Consistent marginals for a spin-½ Heisenberg strip with two sites and one pentagon per cell

Each cell n ∈ ℤ has spins aₙ and bₙ of length ½ (ħ = 1), and

H = Σₙ [1.5 aₙ·bₙ + aₙ·aₙ₊₁ + bₙ·bₙ₊₂].

Bound the ground-state energy per cell, e, by requiring a cluster's density matrix to look translation invariant.

Gaps and percentages come from the printed, rounded numbers.

On the consecutive sites b₁, a₂, b₂, a₃, b₃ (written b₁…b₃), sharing each term equally among its copies gives

K = (3/4) (a₂·b₂ + a₃·b₃) + a₂·a₃ + b₁·b₃,

whose translates add up to H. The sectors of K begin at −1.7211 for total spin ½ (5 multiplets), −0.712 for 3/2 (4) and 0.875 for 5/2 (1). So e ≥ −1.722 (bounds are verified and rounded outwards). Averaged over translations, the true state has the same reduced density matrix (marginal) on b₁a₂b₂ and b₂a₃b₃, and minimizing ⟨K⟩ under that condition raises the bound to −1.5. To see what matters, each row below requires one more operator to have the same mean on all its copies in the cluster. Each was picked for its gain and simplicity, from up to 13 tried at that step.

operator | copies' means in the previous optimal density matrix | e ≥ | part of the full gain so far
bₙ·aₙ₊₁ | −0.14, 0.23 | −1.5 | 100%

The multipliers of these conditions add terms that cancel between translates. Rounded, they give the certificate

K′ = 0.75 a₂·b₂ + 0.75 a₃·b₃ + a₂·a₃ + b₁·b₃ − 0.75 b₁·a₂ + 0.75 b₂·a₃.

The sectors of K′ begin at −1.5 for total spin ½, −0.822 for 3/2 and 0.875 for 5/2. So e ≥ −1.5.

On a₁…b₃, equal shares give −1.4189, and equal marginals on a₁…b₂ and a₂…b₃ give −1.3419.

operator | copies' means in the previous optimal density matrix | e ≥ | part of the full gain so far
aₙ·bₙ | −0.09, −0.43, −0.09 | −1.3420 | 99.9%

Rounded, the multipliers of these conditions give

K″ = 0.75 a₁·b₁ + 0.75 a₃·b₃ + 0.5 a₁·a₂ + 0.5 a₂·a₃ + b₁·b₃.

The cluster also holds b₂, which this operator leaves free but the sectors count. The sectors of K″ begin at −1.3420 for total spin 0, −1.3420 for 1, −0.655 for 2 and 0.875 for 3. The lowest is a root of 512λ³ + 832λ² + 152λ − 57. So e ≥ −1.3420. The full −1.3419 uses all the conditions, in a separate certificate.

Matrix-product states of bond dimension χ give e ≤ −1.148 (χ = 2), −1.197 (χ = 4), −1.238 (χ = 8), −1.2434 (χ = 16) and −1.2439 (χ = 32). The best product state found has −0.6736, so the correlation energy is about 0.5703. The table's three lower bounds impose no condition, equal means for the terms of H, and equal marginals. The gap from the third to −1.2439 is given relative to the correlation energy.

best cluster tried of each length | states | no condition | terms of H | marginals | gap | time
b₁…b₃ | 32 | −1.722 | −1.692 | −1.5 | 45% | 0.3 s
a₁…b₃ | 64 | −1.4189 | −1.342 | −1.3419 | 17% | 0.05 s
a₁…a₄ | 128 | −1.546 | −1.3415 | −1.319 | 13% | 0.07 s
a₁…b₄ | 256 | −1.416 | −1.332 | −1.319 | 13% | 0.07 s
b₁…b₅ | 512 | −1.356 | −1.295 | −1.260 | 2.8% | 0.1 s
b₁…a₆ | 1024 | −1.367 | −1.291 | −1.2526 | 1.5% | 0.4 s
b₁…b₆ | 2048 | −1.319 | −1.274 | −1.2492 | 0.93% | 5 s

Hence −1.2492 ≤ e ≤ −1.2439. The lower bound comes from the marginals on b₁…b₆, by a separate certificate that is not printed. On b₁…b₆, operators outside H close 82% of the gap left at −1.274.

uncertified mean | optimum on 5 spins | on 11 | trial state
aₙ·bₙ | 0.000 | −0.661 | −0.668
aₙ·aₙ₊₁ | −0.750 | −0.102 | −0.104
bₙ·bₙ₊₂ | −0.750 | −0.155 | −0.138
bₙ·aₙ₊₁ | 0.000 | 0.075 | 0.078

The optimum has entropy 1.00 bits on b₁…b₃ but 3.00 on b₁a₂b₂, a drop that no translation-invariant state can have. On b₁…b₆ the drop is 0.24 bits.

With coefficient g on O = aₙ·aₙ₊₁ + bₙ·bₙ₊₂, equal marginals within b₁…b₅ and freshly optimized trial states with χ ≤ 16 give:

g | e ≥ | e ≤ | product state | gap | ⟨O⟩ at the optimum | in the trial state
0.25 | −1.13309 | −1.13264 | −0.44531 | 0.065% | −0.066 | −0.061
0.5 | −1.1580 | −1.1550 | −0.5156 | 0.47% | −0.134 | −0.118
1 | −1.260 | −1.2434 | −0.6736 | 2.9% | −0.281 | −0.238
1.5 | −1.586 | −1.440 | −0.877 | 26% | −0.921 | −0.631
2 | −2.059 | −1.821 | −1.099 | 33% | −0.963 | −0.812